30 free fermions in a polyomino of 13 squares

· · A B C D
· E F G H ·
· I J · · ·
K L M · · ·

A to M are unit squares. Spinless fermions fill the lowest 30 levels λₙ of the continuum −∇² in their union, which has hard walls. Bound each level and the total energy. Which level is sin πx sin πy?

Bounds are rounded outwards (lower ones down, upper ones up). Gaps and percentages come from the printed bounds.

With area 13, the Li–Yau bound on the sum is 2π×30²/13 ≥ 434.9. Cutting the region into rectangles, and freeing each side that isn't entirely wall, lowers every level. A rectangle's levels are π² times the sum of (half-waves/length)² along x and y:

piece | size | hard on | levels/π²
A | 1×1 | left, top | (1/2)² + (1/2)² = 1/2; (1/2)² + (3/2)² = 5/2; (3/2)² + (1/2)² = 5/2; too high: (3/2)² + (3/2)² = 9/2
BCGH | 2×2 | bottom, top | 0 + (1/2)² = 1/4; (1/2)² + (1/2)² = 1/2; 0 + 1 = 1; (1/2)² + 1 = 5/4; 1 + (1/2)² = 5/4; 1 + 1 = 2; 0 + (3/2)² = 9/4; (1/2)² + (3/2)² = 5/2; (3/2)² + (1/2)² = 5/2; too high: 1 + (3/2)² = 13/4
D | 1×1 | right, bottom, top | (1/2)² + 1 = 5/4; too high: (3/2)² + 1 = 13/4
EFIJ | 2×2 | left | (1/4)² + 0 = 1/16; (1/4)² + (1/2)² = 5/16; (3/4)² + 0 = 9/16; (3/4)² + (1/2)² = 13/16; (1/4)² + 1 = 17/16; (3/4)² + 1 = 25/16; (5/4)² + 0 = 25/16; (5/4)² + (1/2)² = 29/16; (1/4)² + (3/2)² = 37/16; (5/4)² + 1 = 41/16; (3/4)² + (3/2)² = 45/16; too high: (7/4)² + 0 = 49/16
KLM | 3×1 | left, right, bottom | (1/3)² + (1/2)² = 13/36; (2/3)² + (1/2)² = 25/36; 1 + (1/2)² = 5/4; (4/3)² + (1/2)² = 73/36; (1/3)² + (3/2)² = 85/36; (2/3)² + (3/2)² = 97/36; too high: (5/3)² + (1/2)² = 109/36

Hard partitions raise every level:

piece | size | levels/π²
A, D, K | 1×1 | 1 + 1 = 2; too high: 1 + 2² = 5
BCGH | 2×2 | (1/2)² + (1/2)² = 1/2; (1/2)² + 1 = 5/4; 1 + (1/2)² = 5/4; 1 + 1 = 2; (1/2)² + (3/2)² = 5/2; (3/2)² + (1/2)² = 5/2; 1 + (3/2)² = 13/4; (3/2)² + 1 = 13/4; (1/2)² + 2² = 17/4; 2² + (1/2)² = 17/4; too high: (3/2)² + (3/2)² = 9/2
EFIJLM | 2×3 | (1/2)² + (1/3)² = 13/36; (1/2)² + (2/3)² = 25/36; 1 + (1/3)² = 10/9; (1/2)² + 1 = 5/4; 1 + (2/3)² = 13/9; 1 + 1 = 2; (1/2)² + (4/3)² = 73/36; (3/2)² + (1/3)² = 85/36; (3/2)² + (2/3)² = 97/36; 1 + (4/3)² = 25/9; (1/2)² + (5/3)² = 109/36; (3/2)² + 1 = 13/4; 1 + (5/3)² = 34/9; (3/2)² + (4/3)² = 145/36; 2² + (1/3)² = 37/9; (1/2)² + 2² = 17/4; 2² + (2/3)² = 40/9; too high: 1 + 2² = 5

Crouzeix–Raviart levels μₙ on triangles of diameter at most h give 1/λₙ ≤ 1/μₙ + (0.1893h)² (Liu). This proves λ₃₅ ≥ 41.9, which lets the Lehmann–Goerisch method turn 34 piecewise polynomial Ritz functions into lower bounds. Level by level, there are four lower bounds and two upper ones:

n | ≥ cut | ≥ enclosing 6×4 box | ≥ Liu | ≥ Lehmann | ≤ Ritz | ≤ partitioned
1 | 0.61 | 0.89 | 2.93 | 2.9522 | 2.9523 | 3.57
2 | 2.46 | 1.71 | 3.71 | 3.7263 | 3.7264 | 4.94
3 | 3.08 | 2.74 | 5.63 | 5.6643 | 5.6645 | 6.86
4 | 3.56 | 3.08 | 7.24 | 7.2729 | 7.2730 | 10.97
5 | 4.93 | 3.56 | 9.96 | 10.0413 | 10.0415 | 12.34
6 | 4.93 | 4.93 | 10.33 | 10.4124 | 10.4125 | 12.34
7 | 5.55 | 5.00 | 10.47 | 10.5345 | 10.5347 | 12.34
8 | 6.85 | 5.82 | 12.55 | 12.6457 | 12.6458 | 14.26
9 | 8.01 | 6.64 | 12.90 | 12.9773 | 12.9774 | 19.74
10 | 9.86 | 6.85 | 13.62 | 13.7041 | 13.7042 | 19.74
11 | 10.48 | 7.47 | 15.06 | 15.1602 | 15.1603 | 19.74
12 | 12.33 | 8.01 | 17.10 | 17.2152 | 17.2153 | 19.74
13 | 12.33 | 9.32 | 18.63 | 18.8405 | 18.8407 | 19.74
14 | 12.33 | 9.93 | 19.60 | 19.7392 | 19.7393 | 20.02
15 | 12.33 | 10.14 | 20.00 | 20.1713 | 20.1714 | 23.31
16 | 15.42 | 10.48 | 21.95 | 22.2131 | 22.2133 | 24.68
17 | 15.42 | 10.96 | 22.41 | 22.6419 | 22.6421 | 24.68
18 | 17.88 | 12.33 | 23.45 | 23.7185 | 23.7187 | 26.60
19 | 19.73 | 12.33 | 24.41 | 24.6845 | 24.6847 | 27.42
20 | 20.01 | 12.40 | 26.30 | 26.5860 | 26.5863 | 29.89
21 | 22.20 | 14.05 | 27.44 | 27.7547 | 27.7551 | 32.08
22 | 22.82 | 14.25 | 27.92 | 28.3175 | 28.3179 | 32.08
23 | 23.30 | 15.42 | 29.07 | 29.4335 | 29.4340 | 32.08
24 | 24.67 | 15.69 | 29.49 | 29.8349 | 29.8355 | 37.29
25 | 24.67 | 15.90 | 31.65 | 32.0925 | 32.0934 | 39.76
26 | 24.67 | 16.51 | 32.99 | 33.4421 | 33.4433 | 40.58
27 | 24.67 | 16.72 | 35.36 | 35.8835 | 35.8862 | 41.95
28 | 25.29 | 17.88 | 36.08 | 36.6745 | 36.6782 | 41.95
29 | 26.59 | 18.16 | 37.20 | 37.9615 | 37.9659 | 41.95
30 | 27.75 | 18.98 | 37.98 | 38.5528 | 38.5610 | 43.87

Below, bracketing sums the cut and partitioned columns, and the finer Liu row and the last row sum theirs. The other rows are separate runs. Rows with a polynomial degree use Lehmann–Goerisch and Ritz, on meshes that are plain or graded towards the re-entrant corners. Liu's totals are compared with the last upper bound.

method | size | total ≥ | total ≤ | gap/upper | time
bracketing | 5 and 5 pieces | 444 | 737 | 40% | –
Liu, h = 0.35 | 584 edges | 535.6 | – | 15% | 0.2 s
Liu, h = 0.088 | 9824 edges | 623.4 | – | 1.2% | 3.2 s
degree 2 | 169 functions | no bound, as Ritz value 34 is 44.97 | 670.1 | – | 20 ms
degree 3 | 409 functions | no bound, as Ritz value 34 is 42.18 | 633.9 | – | 40 ms
degree 3, graded | 817 functions | no bound, as Ritz value 34 is 42.04 | 632.9 | – | 80 ms
degree 5, graded | 3521 functions | 630.848 | 630.875 | 0.0043% | 0.7 s

The function sin πx sin πy vanishes on every grid line, so 2π² = 19.739… is an exact level. Only the enclosure of λ₁₄ contains it, so it is that level, and simple. It has 13 nodal domains, where Courant's theorem allows 14.